Nine strictly correlated electrons in a dome-shaped dot

In the continuous plane, nine electrons have a density ρ ∝ (1 − r²/4) for r < 2. Pairs at distance d repel with w = 1/√(d² + 1). V is the least mean repulsion of any plan, a joint distribution of the 9 positions with density ρ.

Bounds on V are rounded outwards (lower ones down, upper ones up), and percentages come from the printed numbers.

A first bound uses only ∫r²ρ = 9·(4/3) = 12. As Σ_{i<j} d² = 9Σ|r_i|² − |Σr_i|², the mean d² of the 36 pairs is at most (1/4)·12 = 3, and since w is falling and convex in d², V is at least 36 times w at that d²: V ≥ 18.0.

Upper bounds. The mean number N(r) within r is 1, 2, … at r = 0.478, 0.687, 0.857, 1.01, 1.15, 1.30, 1.45, 1.63. Cut ρ into 1800 thin annuli of equal weight, deal them into 200 equally likely configurations, optimize each one's angles and rotate it at random. Placing electrons at N(r) = t, 1 + t, 2 + t, … for 0 < t < 1 gives V ≤ 19.9769, the zigzag t, 2 − t, 2 + t, 4 − t, 4 + t, … gives 19.9578, and annealing the deal gives 19.9556 (6 s).

Lower bounds. Suppose w ≥ g = u(r) + u(r′) + Σ_{l≤L} K_l(r, r′) cos lθ at all radii and mutual angles θ, where each kernel K_l is positive semidefinite. Summed over all pairs and self-pairs, its term is a sum of squared multipole moments, which average at least those of ρ (zero for l > 0). So V ≥ 8∫ρu + ½∬ρρK₀ − ½Σ∫ρK_l(r, r). A semidefinite program finds g in 18 radial splines, and interval arithmetic checks it everywhere, lowering it slightly where needed. Gaps to the best plan are relative to its repulsion:
L | unknowns | V ≥ | gap | time | g at r = r′ = 1.1
0 | 171 | 15.9599 | 20% | 5 s | 0.414
1 | 342 | 19.0488 | 4.5% | 6 s | 0.539 + 0.163 cos θ
2 | 513 | 19.7504 | 1.0% | 7 s | 0.584 + 0.218 cos θ + 0.048 cos 2θ
3 | 684 | 19.9153 | 0.20% | 8 s | 0.601 + 0.240 cos θ + 0.066 cos 2θ + 0.015 cos 3θ
4 | 855 | 19.9479 | 0.039% | 9 s | 0.607 + 0.250 cos θ + 0.073 cos 2θ + 0.021 cos 3θ + 0.005 cos 4θ
6 | 1197 | 19.9513 | 0.022% | 11 s | 0.610 + 0.254 cos θ + 0.076 cos 2θ + 0.024 cos 3θ + 0.007 cos 4θ + 0.001 cos 5θ
8 | 1539 | 19.9515 | 0.021% | 18 s | 0.610 + 0.254 cos θ + 0.077 cos 2θ + 0.024 cos 3θ + 0.007 cos 4θ + 0.001 cos 5θ
Terms of g under 0.0005 in size are left out.

So 19.9515 ≤ V ≤ 19.9556. What follows is uncertified.

The bound's derivative approximates the Kantorovich potential v = δV/δρ; a trap −v would balance the repulsion. The last three columns are averages over the best plan, for an electron at r and for the count within r:
r | N(r) | ρ | v − v(1.8) | outward force | distance to nearest neighbour | count's variance
0.21 | 0.20 | 1.4 | 1.84 | 0.31 | 0.84 | 0.16
0.37 | 0.61 | 1.4 | 1.77 | 0.56 | 0.86 | 0.24
0.58 | 1.45 | 1.3 | 1.62 | 0.85 | 0.88 | 0.41
0.75 | 2.35 | 1.2 | 1.46 | 1.1 | 0.87 | 0.51
0.89 | 3.21 | 1.1 | 1.29 | 1.2 | 0.83 | 0.21
1 | 3.94 | 1.1 | 1.15 | 1.4 | 0.86 | 0.52
1.1 | 4.62 | 1.0 | 1.01 | 1.4 | 0.92 | 0.31
1.3 | 6.00 | 0.83 | 0.715 | 1.5 | 0.93 | 0.31
1.4 | 6.66 | 0.73 | 0.567 | 1.5 | 0.97 | 0.22
1.5 | 7.28 | 0.63 | 0.420 | 1.5 | 1.1 | 0.28
1.7 | 8.31 | 0.40 | 0.137 | 1.4 | 1.1 | 0.21
1.8 | 8.68 | 0.27 | 0 | 1.3 | 1.3 | 0.22

How closely the rounded series for g follow w at r = r′ = 1.1 (rounded and not yet lowered, they can slightly exceed it):
θ | w | L = 1 | L = 2 | L = 4 | L = 8
15° | 0.961 | 0.696 | 0.836 | 0.929 | 0.943
30° | 0.869 | 0.680 | 0.797 | 0.858 | 0.864
45° | 0.765 | 0.654 | 0.738 | 0.764 | 0.765
60° | 0.673 | 0.621 | 0.669 | 0.672 | 0.672
75° | 0.598 | 0.581 | 0.599 | 0.596 | 0.597
90° | 0.541 | 0.539 | 0.536 | 0.539 | 0.540
105° | 0.497 | 0.497 | 0.486 | 0.496 | 0.497
120° | 0.465 | 0.458 | 0.451 | 0.464 | 0.465
150° | 0.426 | 0.398 | 0.419 | 0.424 | 0.426
180° | 0.414 | 0.376 | 0.414 | 0.414 | 0.415

Each program's dual is a relaxed pair distribution. In any plan 9 + 2⟨Σ_{i<j} cos lθ⟩ is a mean square, but these distributions need to keep it nonnegative only for l ≤ L:
l | L = 1 | L = 2 | L = 4 | L = 8 | plan
1 | 0.3 | 0.1 | 0.1 | 0.1 | 0.1
2 | −57 | 1.1 | 0.9 | 0.8 | 1.1
3 | 33 | −47 | 2.2 | 3 | 3
4 | 61 | 39 | 1.2 | 0.4 | 0.6
5 | −26 | 16 | −14 | 1.6 | 0.5
6 | −27 | 49 | 44 | 23 | 24

Some of the plan's configurations, as radii and angles from the outermost, with their repulsion before rounding:
1.8 at 0°, 1.5 at 179°, 1.3 at 83°, 1.3 at 276°, 0.94 at 227°, 0.93 at 131°, 0.79 at 322°, 0.78 at 37°, 0.15 at 181°: repulsion 19.9
1.9 at 0°, 1.5 at 179°, 1.3 at 278°, 1.3 at 77°, 1.0 at 128°, 0.96 at 229°, 0.76 at 322°, 0.71 at 33°, 0.26 at 176°: repulsion 20.0
1.8 at 0°, 1.5 at 176°, 1.4 at 84°, 1.2 at 287°, 1.1 at 233°, 0.86 at 130°, 0.77 at 41°, 0.65 at 330°, 0.34 at 201°: repulsion 20.0
1.7 at 0°, 1.6 at 133°, 1.4 at 248°, 1.2 at 67°, 1.1 at 190°, 1.1 at 304°, 0.62 at 15°, 0.56 at 121°, 0.40 at 247°: repulsion 19.9
1.7 at 0°, 1.6 at 111°, 1.4 at 233°, 1.2 at 294°, 1.2 at 173°, 1.0 at 55°, 0.60 at 347°, 0.52 at 119°, 0.45 at 237°: repulsion 19.9